A lower bound worked in full for HPNH, (4e, 4o)

The model geometry is planar Cs, with these bond lengths in Å: P–N 1.58; N–H1 1.03; P–H2 1.45. Angles: H1–N–P 109°, H2–P–N 99°. Dihedral: H1–N–P–H2 180°. H is the Coulomb Hamiltonian of 4 electrons in the 4 natural orbitals of a ¹A′ CASSCF/def2-SVP solution, with 10 inner orbitals (9 a′, 1 a″) kept full.

Orbitals (Cs labels; main atomic weights):
1 (a′): σ(P–H2); H2 1s 50%, P 3p 44%
2 (a″): π(P–N); N 2p 55%, P 3p 44%
3 (a″): π*(P–N); P 3p 55%, N 2p 45%
4 (a′): σ*(P–H2); H2 1s 47%, P 3p 40%

With E_pq = Σ_σ a†_pσ a_qσ, and leaving out the constant energy of the nuclei and inner orbitals, H = Σ h_pq E_pq + ½ Σ (pq|rs)(E_pq E_rs − δ_qr E_ps). The integrals below, rounded to whole millihartrees (mEh), define this finite model, whose lower bounds say nothing about the continuum. Those not related to them by permutation symmetry are zero.
h₁₁ = −1689, h₂₂ = −1442, h₃₃ = −1213, h₄₄ = −1043, h₁₄ = 6, h₂₃ = 7
(11|11) = 572, (22|22) = 445, (33|33) = 444, (44|44) = 580, (11|22) = 291, (11|33) = 306, (11|44) = 555, (22|33) = 433, (22|44) = 300, (33|44) = 316
(12|12) = 7, (13|13) = 10, (14|14) = 144, (23|23) = 142, (24|24) = 8, (34|34) = 12
(11|14) = 78, (11|23) = −49, (12|13) = −7, (12|24) = −6, (12|34) = 6, (13|24) = 7, (13|34) = −9, (14|22) = −44, (14|23) = 12, (14|33) = −48, (14|44) = 89, (22|23) = 79, (23|33) = 68, (23|44) = −52, (24|34) = −9

Enclose its lowest singlet energy E by a trial state and a certificate short enough to check.

Energy bounds are rounded outwards (lower ones down, upper ones up), and floors on eigenvalues and the certificate's constant are rounded down. Gaps come from the printed energies.

The determinant Φ with occupations |2200⟩ has E₀ = 2h₁₁ + 2h₂₂ + (11|11) + (22|22) + 4(11|22) − 2(12|12) = −4095. These orthogonal functions have its spin:
E₃₂²Φ/2, with coupling to Φ (23|23) = 142, lies −2h₂₂ + 2h₃₃ − (22|22) + (33|33) − 4(11|22) + 4(11|33) + 2(12|12) − 2(13|13) = 511 above it
E₄₁²Φ/2, with coupling to Φ (14|14) = 144, lies −2h₁₁ + 2h₄₄ − (11|11) + (44|44) − 4(11|22) + 4(22|44) + 2(12|12) − 2(24|24) = 1334 above it
E₃₁²E₄₂²Φ/4, with coupling to Φ 0
On Φ and these, H − E₀ has the lower triangle [0; 142, 511; 144, 0, 1334; 0, 144, 142, 1847]. The coefficients 1, −0.26, −0.11, 0.03 give E ≤ −4095 − 56.3563/1.0806 ≤ −4147.15. Full CI, which is numerically exact, gives E ≤ −4147.673, so the correlation energy E₀ − E is 52.673 mEh.

On 4 electrons, H is a sum over pairs of K = (h + h′)/3 + v, where h and h′ act on the pair's two electrons and v is their repulsion. A singlet has on average 3 singlet and 3 triplet pairs. Each costs at least K's lowest eigenvalue for its spin (the D condition). The normalized pair 11 has 2×(−1689)/3 + 572 = −554.0, and 12 has (−1689 − 1442)/3 + 291 ± 7. Here are K's blocks, as rounded lower triangles, each with a floor on its eigenvalues that was proved by exact elimination.
Singlet 11, 14, 22, 23, 33, 44: [−554.0; 113.1, −211.7; 7.0, −8.5, −516.3; −9.9, 13.0, 115.0, −310.0; 10.0, −12.7, 142.0, 99.5, −364.7; 144.0, 128.7, 8.0, −12.7, 12.0, −115.3] ≥ −615.5
Singlet 12, 13, 24, 34: [−745.7; −53.7, −651.3; −48.0, 18.0, −520.3; 19.0, −55.0, −58.7, −424.0] ≥ −775.8
Triplet 12, 13, 24, 34: [−759.7; −39.7, −671.3; 36.0, −6.0, −536.3; −5.0, 37.0, −40.7, −448.0] ≥ −779.6
Triplet 14, 23: [−499.7; −1.0, −594.0] ≥ −594.1
So E ≥ −3×775.8 − 3×779.6 = −4666.2, a gap of 984% of the correlation energy.

Holes give the Q condition. The full shell has the Fock elements F₁₁ = −1689 + 572 + 2×291 − 7 + 2×306 − 10 + 2×555 − 144 = 1026, F₂₂ = −1442 + 445 + 2×291 − 7 + 2×433 − 142 + 2×300 − 8 = 894, F₃₃ = −1213 + 444 + 2×306 − 10 + 2×433 − 142 + 2×316 − 12 = 1177, F₄₄ = −1043 + 580 + 2×555 − 144 + 2×300 − 8 + 2×316 − 12 = 1715, F₁₄ = 4 and F₂₃ = −32, and the energy tr(h + F) = −575. Its 4 holes have −F for h and the same repulsion, and form 3 singlet and 3 triplet pairs.
Singlet 11, 14, 22, 23, 33, 44: [−112.0; 108.4, −214.7; 7.0, −8.5, −151.0; −9.9, 13.0, 126.8, −115.3; 10.0, −12.7, 142.0, 111.3, −340.7; 144.0, 124.0, 8.0, −12.7, 12.0, −563.3] ≥ −627.5
Singlet 12, 13, 24, 34: [−342.0; −45.3, −418.3; −51.3, 18.0, −561.7; 19.0, −58.3, −50.3, −636.0] ≥ −670.0
Triplet 12, 13, 24, 34: [−356.0; −31.3, −438.3; 39.3, −6.0, −577.7; −5.0, 40.3, −32.3, −660.0] ≥ −677.2
Triplet 14, 23: [−502.7; −1.0, −399.3] ≥ −502.8
So E ≥ −575 − 3×670.0 − 3×677.2 = −4616.6, a gap of 890%.

Subtracting squares first does better. Let γ_pq = ⟨E_pq⟩ and Γ_pq,rs = Σ_στ ⟨a†_pσ a†_qτ a_sτ a_rσ⟩ = Γ_qp,sr = Γ_rs,pq in a real state, so that ⟨H⟩ = Σ h_pq γ_pq + ½ Σ (pr|qs) Γ_pq,rs. ‖B‖² is ⟨B†B⟩ summed over any spin components, P†_pq = a†_p↑a†_q↓ + a†_q↑a†_p↓ (one term if p = q), and σ_pq = a†_p σ a_q with Pauli's matrices.
s₁ = ‖P†₂₂ + 0.47P†₂₃ + 0.26P†₃₃‖² = 1.5094 − 1.2209γ₂₂ − 0.2885γ₃₃ − 1.1844γ₂₃ + 0.5Γ₂₂,₂₂ + 0.2209Γ₂₃,₂₃ + 0.2209Γ₂₃,₃₂ + 0.0338Γ₃₃,₃₃ + 0.94Γ₂₂,₂₃ + 0.26Γ₂₂,₃₃ + 0.2444Γ₂₃,₃₃
s₂ = ‖P†₁₁ + 0.96P†₁₄ + 0.1P†₄₄‖² = 2.8532 − 1.9216γ₁₁ − 0.9316γ₄₄ − 2.112γ₁₄ + 0.5Γ₁₁,₁₁ + 0.9216Γ₁₄,₁₄ + 0.9216Γ₁₄,₄₁ + 0.005Γ₄₄,₄₄ + 1.92Γ₁₁,₁₄ + 0.1Γ₁₁,₄₄ + 0.192Γ₁₄,₄₄
s₃ = ‖P†₁₁ − 0.18P†₂₂ + 0.1P†₄₄‖² = 1.0424 − γ₁₁ − 0.0324γ₂₂ − 0.01γ₄₄ + 0.5Γ₁₁,₁₁ + 0.0162Γ₂₂,₂₂ + 0.005Γ₄₄,₄₄ − 0.18Γ₁₁,₂₂ + 0.1Γ₁₁,₄₄ − 0.018Γ₂₂,₄₄
s₄ = ‖P†₂₂ + 0.27P†₃₃ + 0.17P†₁₁ + 0.05P†₄₄‖² = 1.1043 − 0.0289γ₁₁ − γ₂₂ − 0.0729γ₃₃ − 0.0025γ₄₄ + 0.01445Γ₁₁,₁₁ + 0.5Γ₂₂,₂₂ + 0.03645Γ₃₃,₃₃ + 0.00125Γ₄₄,₄₄ + 0.17Γ₁₁,₂₂ + 0.0459Γ₁₁,₃₃ + 0.0085Γ₁₁,₄₄ + 0.27Γ₂₂,₃₃ + 0.05Γ₂₂,₄₄ + 0.0135Γ₃₃,₄₄
s₅ = ‖σ₂₂ + 0.19σ₁₄‖² = 3γ₂₂ + 0.1083γ₄₄ − 0.0722Γ₁₄,₁₄ − 0.0361Γ₁₄,₄₁ − 3Γ₂₂,₂₂ − 0.76Γ₁₂,₂₄ − 0.38Γ₁₂,₄₂
s₆ = ‖σ₁₄ − 0.11σ₄₁ − 0.03σ₃₂‖² = 0.0363γ₁₁ + 0.0027γ₂₂ + 3γ₄₄ − 2.0242Γ₁₄,₁₄ − 1.0121Γ₁₄,₄₁ − 0.0018Γ₂₃,₂₃ − 0.0009Γ₂₃,₃₂ + 0.66Γ₁₁,₄₄ + 0.12Γ₁₂,₃₄ + 0.06Γ₁₂,₄₃ − 0.0132Γ₁₃,₂₄ − 0.0066Γ₁₃,₄₂
s₇ = ‖P†₁₂ − 0.9P†₁₃‖² = 3.62 − 1.81γ₁₁ − γ₂₂ − 0.81γ₃₃ + 1.8γ₂₃ + Γ₁₂,₁₂ + Γ₁₂,₂₁ + 0.81Γ₁₃,₁₃ + 0.81Γ₁₃,₃₁ − 1.8Γ₁₂,₁₃ − 1.8Γ₁₂,₃₁
s₈ = ‖E₁₄ + 0.11E₄₁ + 0.06E₃₂ + 0.05E₂₃‖² = 0.0121γ₁₁ + 0.0036γ₂₂ + 0.0025γ₃₃ + γ₄₄ + 1.0121Γ₁₄,₄₁ + 0.0061Γ₂₃,₃₂ + 0.22Γ₁₁,₄₄ + 0.131Γ₁₂,₄₃ + 0.1132Γ₁₃,₄₂ + 0.006Γ₂₂,₃₃

In ⟨H⟩ − 212.2s₁ − 110s₂ − 76s₃ − 113s₄ − 14.2s₅ − 109.8s₆ − 7.3s₇ − 122s₈, these coefficients change:
constant: −1.5094×212.2 − 2.8532×110 − 1.0424×76 − 1.1043×113 − 3.62×7.3 ≥ −864.59
γ₁₁: −1689 + 1.9216×110 + 76 + 0.0289×113 − 0.0363×109.8 + 1.81×7.3 − 0.0121×122 ≈ −1390.61
γ₂₂: −1442 + 1.2209×212.2 + 0.0324×76 + 113 − 3×14.2 − 0.0027×109.8 + 7.3 − 0.0036×122 ≈ −1103.5
γ₃₃: −1213 + 0.2885×212.2 + 0.0729×113 + 0.81×7.3 − 0.0025×122 ≈ −1137.93
γ₄₄: −1043 + 0.9316×110 + 0.01×76 + 0.0025×113 − 0.1083×14.2 − 3×109.8 − 122 ≈ −1392.42
γ₁₄: 12 + 2.112×110 = 244.32
γ₂₃: 14 + 1.1844×212.2 − 1.8×7.3 ≈ 252.19
Γ₁₁,₁₁: 286 − 0.5×110 − 0.5×76 − 0.01445×113 ≈ 191.37
Γ₁₂,₁₂: 291 − 7.3 = 283.7
Γ₁₂,₂₁: 7 − 7.3 = −0.3
Γ₁₃,₁₃: 306 − 0.81×7.3 ≈ 300.09
Γ₁₃,₃₁: 10 − 0.81×7.3 ≈ 4.09
Γ₁₄,₁₄: 555 − 0.9216×110 + 0.0722×14.2 + 2.0242×109.8 ≈ 676.91
Γ₁₄,₄₁: 144 − 0.9216×110 + 0.0361×14.2 + 1.0121×109.8 − 1.0121×122 ≈ 30.79
Γ₂₂,₂₂: 222.5 − 0.5×212.2 − 0.0162×76 − 0.5×113 + 3×14.2 ≈ 101.27
Γ₂₃,₂₃: 433 − 0.2209×212.2 + 0.0018×109.8 ≈ 386.32
Γ₂₃,₃₂: 142 − 0.2209×212.2 + 0.0009×109.8 − 0.0061×122 ≈ 94.48
Γ₃₃,₃₃: 222 − 0.0338×212.2 − 0.03645×113 ≈ 210.71
Γ₄₄,₄₄: 290 − 0.005×110 − 0.005×76 − 0.00125×113 ≈ 288.93
Γ₁₁,₁₄: 156 − 1.92×110 = −55.2
Γ₁₁,₂₂: 7 + 0.18×76 − 0.17×113 = 1.47
Γ₁₁,₃₃: 10 − 0.0459×113 ≈ 4.81
Γ₁₁,₄₄: 144 − 0.1×110 − 0.1×76 − 0.0085×113 − 0.66×109.8 − 0.22×122 ≈ 25.13
Γ₁₂,₁₃: −98 + 1.8×7.3 = −84.86
Γ₁₂,₂₄: −12 + 0.76×14.2 ≈ −1.21
Γ₁₂,₃₁: −14 + 1.8×7.3 = −0.86
Γ₁₂,₃₄: 14 − 0.12×109.8 ≈ 0.82
Γ₁₂,₄₂: −88 + 0.38×14.2 ≈ −82.6
Γ₁₂,₄₃: 24 − 0.06×109.8 − 0.131×122 = 1.43
Γ₁₃,₂₄: 12 + 0.0132×109.8 ≈ 13.45
Γ₁₃,₄₂: 24 + 0.0066×109.8 − 0.1132×122 ≈ 10.91
Γ₁₄,₄₄: 178 − 0.192×110 = 156.88
Γ₂₂,₂₃: 158 − 0.94×212.2 ≈ −41.47
Γ₂₂,₃₃: 142 − 0.26×212.2 − 0.27×113 − 0.006×122 ≈ 55.59
Γ₂₂,₄₄: 8 + 0.018×76 − 0.05×113 ≈ 3.72
Γ₂₃,₃₃: 136 − 0.2444×212.2 ≈ 84.14
Γ₃₃,₄₄: 12 − 0.0135×113 ≈ 10.47
Sharing each, unrounded, among its equal moments gives new integrals, and a new K.
Singlet 11, 14, 22, 23, 33, 44: [−544.34; 18.55, −219.98; 1.47, −8.49, −533.13; −9.90, 13.00, 30.12, −266.34; 4.81, −12.73, 55.59, 118.94, −337.21; 25.13, 168.52, 3.72, −12.73, 10.47, −350.42] ≥ −548.10
Singlet 12, 13, 24, 34: [−547.97; −0.83, −538.67; −1.19, 12.18, −523.97; 1.13, −16.28, −18.97, −515.45] ≥ −548.07
Triplet 12, 13, 24, 34: [−547.37; 0.03, −546.85; −0.02, 1.27, −539.97; −0.30, −1.72, −0.97, −539.45] ≥ −547.41
Triplet 14, 23: [−281.56; −1.00, −455.30] ≥ −455.31
So E ≥ −864.59 − 3×548.10 − 3×547.41 = −4151.12, a gap of 6.5%, and with the short trial state −4151.12 ≤ E ≤ −4147.15.

What each square buys, with the weights optimized afresh each time:
square | E ≥ with those up to it | E ≥ with all but it
s₁ | −4357 | −4296.6
s₂ | −4211.9 | −4246.5
s₃ | −4202.2 | −4197.6
s₄ | −4194.3 | −4192.7
s₅ | −4178.5 | −4189.7
s₆ | −4168.3 | −4165.2
s₇ | −4159.1 | −4163.5
s₈ | −4150.9 | −4159.1

A semidefinite program over all squares of aa, a†a† and a†a (DQG) certifies −4148.497 (a gap of 1.6%, in 0.02 s). Adding T1 and T2′, the sums of two squares of cubic operators whose three-electron terms cancel, gives −4147.674 (within 0.002 mEh).